Relaxation rate of a facilitated spin chain

In equilibrium the sites of an infinite chain independently hold 0 or 1, with probabilities 1/5 and 4/5. Site i is redrawn at rate 1 if at least one of the sets {i − 1} and {i + 1, i + 2} holds only 1's, and is frozen otherwise. Bound the generator's gap Δ.

All bounds are rounded outwards (lower ones down, upper ones up). The percentage width comes from the printed bounds.

Minus the generator is H = Σhᵢ, where hᵢ = g(1 − average over site i), and the rate g depends on the context, which is written with a dot for that site. A site with 11 on its right is always mobile, so that string can spread to free any site, and only constants are invariant.

On 2 free sites (in parentheses) between fixed ones, the nonzero blocks of H are
0(00,01,10,11)11 (and 3 more with this spectrum): [[4,−4,0,0], [−1,5,0,−4], [0,0,4,−4], [0,−1,−1,2]]/5, characteristic polynomial x(x − 1)(5x² − 10x + 4), eigenvalues 0, (5 − √5)/5, 1, (5 + √5)/5
0(01,10,11)10: [[4,0,−4], [0,4,−4], [−1,−1,2]]/5, eigenvalues 0, 4/5, 6/5
0(10,11)00 (and 1 more with this spectrum): [[4,−4], [−1,1]]/5, eigenvalues 0, 1
1(00,01,10,11)11: [[8,−4,−4,0], [−1,5,0,−4], [−1,0,5,−4], [0,−1,−1,2]]/5, eigenvalues 0, 1 (×2), 2

On 3 free sites, the slowest blocks of H are
0(000,001,010,011,100,101,110,111)11: [[4,−4,0,0,0,0,0,0], [−1,5,0,−4,0,0,0,0], [0,0,4,−4,0,0,0,0], [0,−1,−1,6,0,0,0,−4], [0,0,0,0,8,−4,−4,0], [0,0,0,0,−1,5,0,−4], [0,0,0,0,−1,0,5,−4], [0,0,0,−1,0,−1,−1,3]]/5, characteristic polynomial x(x − 1)²(625x⁵ − 3750x⁴ + 8375x³ − 8550x² + 3916x − 640), eigenvalues 0, 0.381, 0.623, 1 (×2), 1.21, …
1(000,001,010,011,100,101,110,111)00 (and 1 more with this spectrum): [[4,0,0,0,−4,0,0,0], [0,4,0,0,0,−4,0,0], [0,0,8,−4,0,0,−4,0], [0,0,−1,5,0,0,0,−4], [−1,0,0,0,5,0,−4,0], [0,−1,0,0,0,5,0,−4], [0,0,−1,0,−1,0,6,−4], [0,0,0,−1,0,−1,−1,3]]/5, characteristic polynomial x(x − 1)²(5x² − 10x + 4)(25x³ − 100x² + 115x − 32), eigenvalues 0, 0.409, (5 − √5)/5, 1 (×2), (5 + √5)/5, …

A short certificate, checked exactly, is M = 0.05{h₁,h₂} + 0.3{h₂,h₃} + 0.65{h₃,h₄} + 0.35{h₁,h₃} + 0.65{h₂,h₄} + {h₁,h₄} + ΣᵢΣ_P aᵢ(P) Pᵢ ≥ 0, where h = ΣP, with one projector P for each context:
context | a₁, a₂, a₃, a₄ | 1 − Σa
0·11 | 0.07, 0.21, 0.4, 0.22 | 0.1
1·00 | 0.02, 0.13, 0.35, 0.4 | 0.1
1·01 | 0, 0.1, 0.4, 0.4 | 0.1
1·10 | 0, 0, 0.45, 0.45 | 0.1
1·11 | 0.01, 0.05, 0.4, 0.44 | 0.1
The anticommutators have total weight 1 at each distance up to 3, as in H², and farther terms commute and have products ≥ 0. So the translates of M add up to at most H² − 0.1H, and Δ ≥ 0.1.

Upper bounds. A test function Σₓe^(ikx)uₓ gives Δ ≤ f/S, its Dirichlet form over its variance, per site. Below, [w] is 1 where the string w occurs and 0 elsewhere. For u = [000000] at k = 0, f sums probability × rate × |change|² over one direction of each move that contributes: 00000(1→0)11 64/390625 × 1/5 × 1; 1(1→0)00000 16/78125 × 1/5 × 1. S is the Fourier sum of the covariances at all distances, and both come from unrounded values. The best few distinct bounds from each length of string, with k the best multiple of π/2 or π/3 for each u:
u | mean | covariance at distance 0, 1, … | k | S | f | Δ ≤
[0] | 1/5 | 4/25 | 0 | 4/25 | 464/3125 | 116/125
[00] | 1/25 | 24/625, 4/625 | 0 | 32/625 | 144/3125 | 9/10
[01] | 4/25 | 84/625, −16/625 | π | 116/625 | 576/3125 | 144/145
[000] | 1/125 | 124/15625, 24/15625, 4/15625 | 0 | 36/3125 | 144/15625 | 4/5
[101] | 16/125 | 0.112, −256/15625, 64/15625 | π | 2384/15625 | 2176/15625 | 136/149
[0000] | 1/625 | 0.00160, 0.000317, 24/390625, 4/390625 | 0 | 928/390625 | 144/78125 | 45/58
[00000] | 1/3125 | 0.000320, 0.0000639, 0.0000127, 2.46×10⁻⁶, … | 0 | 0.0004788 | 0.0003686 | 0.770
[000000] | 1/15625 | 0.0000640, 0.0000128, 2.56×10⁻⁶, 5.08×10⁻⁷, … | 0 | 23424/244140625 | 144/1953125 | 375/488
Optimizing u on 2, 3, 7, 9 sites (2, 4, 64, 256 parameters, 0.3 s) gives Δ ≤ 0.833, 0.688, 0.496, 0.469 at k = 0.

Lower bounds. Let εₘ be the least nonzero level of m consecutive terms with the worst fixed boundary. Terms more than 2 apart commute, so their products are ≥ 0, and ‖h‖ ≤ 1. Squaring the block and adding its translates, as Knabe did, then gives Δ ≥ (mεₘ − 2²)/(m − 2), which no length below makes positive. More flexibly, a semidefinite program makes Σᵢⱼhᵢhⱼ/(m − |i − j|) − γΣhᵢ/m + Y⊗1 − 1⊗Y ≥ 0 on the block, where Y acts on the excited states of m − 1 terms, within each class of strings that they connect. Over all translates Y cancels and only distant products are missing, so H² ≥ γH and Δ ≥ γ.
m | largest matrix | εₘ ≥ | that boundary | unknowns in Y | γ | seconds
3 | 8 | 0.3807 | 0…11 | 35 | 0.104 | 0.06
4 | 16 | 0.3016 | 0…11 | 191 | 0.177 | 0.09
5 | 32 | 0.2611 | 0…11 | 887 | 0.180 | 0.4
6 | 64 | 0.2380 | 0…11 | 3815 | 0.180 | 11
7 | 128 | 0.2236 | 0…11 | – | not run | 0.08
8 | 256 | 0.2139 | 0…11 | – | not run | 0.3

What mattered at m = 5. Each version of that inequality is limited by a worst block state (uncertified), whose products at distance 0, 1, … add up to about the best γ, in units of its energy. With Y = 0 it has 15, 33, 30, 13, 9% of its energy on successive terms, whereas Y forces equal shares.
version | % of its energy in the leading contexts | products by distance | γ
Y = 0 | 0·11: 81, 1·11: 16, 1·01: 2, 1·10: 1, the rest: <1 | 1.000, −0.521, −0.520, 0.017, 0.0003 | none
no products beyond distance 2 | 0·11: 88, 1·11: 8, 1·10: 2, 1·01: 2, the rest: <1 | 1.000, −0.597, −0.264 | 0.139
full | 0·11: 92, 1·11: 5, 1·01: 2, 1·10: 1, the rest: <1 | 1.000, −0.599, −0.240, 0.018, 0.001 | 0.180

So 0.180 ≤ Δ ≤ 0.469, a width of 62% of the upper bound.